An exciton moving across a magnetic field

An electron and a hole with mass ratio m_h/m_e = 7 have pseudomomentum K = 0.2 across a field B = 0.2, which puts their guiding centres K/B = 1 apart. In units with reduced mass and Coulomb coupling 1, their relative motion has H = ½(p + A)² + 0.0021875(x − 1)² + 0.0021875y² − 1/r, with A = (−0.075y, 0.075x, 0). Enclose E, the second level with even parity under z → −z, in the 3D continuum.

Bounds, including intermediate ones, are rounded outwards (lower ones down, upper ones up). Gaps and percentages come from the printed numbers.

Expanded, H = H₀ − 1/r with H₀ = ½p² + 0.005ρ² − 0.004375x + 0.075L_z + 0.0021875, where ρ² = x² + y². Its normal modes have Ω⁴ − 0.03125Ω² + 1.914e-5 = 0, or Ω = 0.025 and 0.175, and motion along z is free. So its spectrum in the sector starts at E₀ = 0.1.

Giving 0.2p² to the attraction puts its level n = 2 at −0.125/0.4. Then H₀ − 0.2p² has Ω⁴ − 0.02325Ω² + 1.4063e-7 = 0, or Ω = 0.002460 and 0.1525; and a classical minimum of −0.013125, so it's at least 0.0643. Together, E ≥ −0.2482.

To prove E ≥ ε, show that H − ε has at most one negative eigenvalue. For a share t of the kinetic energy, write H − ε = [t(p² + λ²)/2 − 1/r] + W. The bracket is diagonal in the Sturmians, which are Coulomb functions with the common exponent λ and ⟨1/r⟩ = 1. Its entries are tλn − 1, with n = radial nodes + ℓ + 1, so only the first few are negative. If W ≥ 0, then W ≥ WP(PWP)⁻¹PW for any projector P (Aronszajn), and with P on a few Sturmians that leaves a finite matrix.

Now P takes all Sturmians with n ≤ N. The upper bound is Rayleigh–Ritz's in the same shells, with its own λ, and both are checked in interval arithmetic.
N | functions | λ | t | lower | upper | gap/binding | seconds, given λ
2 | 4 | 1 | 0.41 | −0.152 | −0.1169 | 0.16 | 0.03
3 | 10 | 1 | 0.39 | −0.1274 | −0.1200 | 0.033 | 0.04
5 | 35 | 1 | 0.386 | −0.12458 | −0.12413 | 0.0020 | 0.09
7 | 84 | 1 | 0.38 | −0.124355 | −0.1243350 | 8.9e-5 | 0.08
10 | 220 | 1.2 | 0.28 | −0.12434344 | −0.12434303 | 1.8e-6 | 0.2
14 | 560 | 1 | 0.38 | −0.1243431608 | −0.1243431596 | 5.3e-9 | 1
The binding energy obeys 0.2243431596 ≤ E₀ − E ≤ 0.2243431608, and relative gaps use its lower end. The earlier lower bound falls short of the best upper one by 55% (shared kinetic energy).

Keeping only the lowest angular momenta, at N = 7 and the same λ, with t searched afresh:
max ℓ | its weight in ψ at N = 14 (uncertified) | lower | upper
0 | 0.0048 | none found | −0.029
1 | 0.9812 | −0.1257 | −0.1220
2 | 0.0059 | −0.1254 | −0.1226
3 | 0.0078 | −0.124389 | −0.124251
4 | 1.1e-4 | −0.124382 | −0.124278

The best Ritz function's moments (uncertified) are ⟨1/r⟩ ≈ 0.328, ⟨x²⟩ ≈ 5.89, ⟨y²⟩ ≈ 5.68, ⟨z²⟩ ≈ 3.95, ⟨x⟩ ≈ 0.453 and ⟨L_z⟩ ≈ −1.00.

Other levels, bounded the same way:
sector | level | lower | upper | level − E ≥ | ≤
odd in z | 1 | −0.08351 | −0.08349 | 0.04083 | 0.04086
even in z | 1 | −0.48825 | −0.48822 | −0.36391 | −0.36387

Varying m_h/m_e, which leaves E₀ the same:
m_h/m_e | binding at least | at most
1.25 | 0.16686 | 0.16687
2 | 0.18438 | 0.18439
5 | 0.21601 | 0.21604
7 | 0.22434 | 0.22435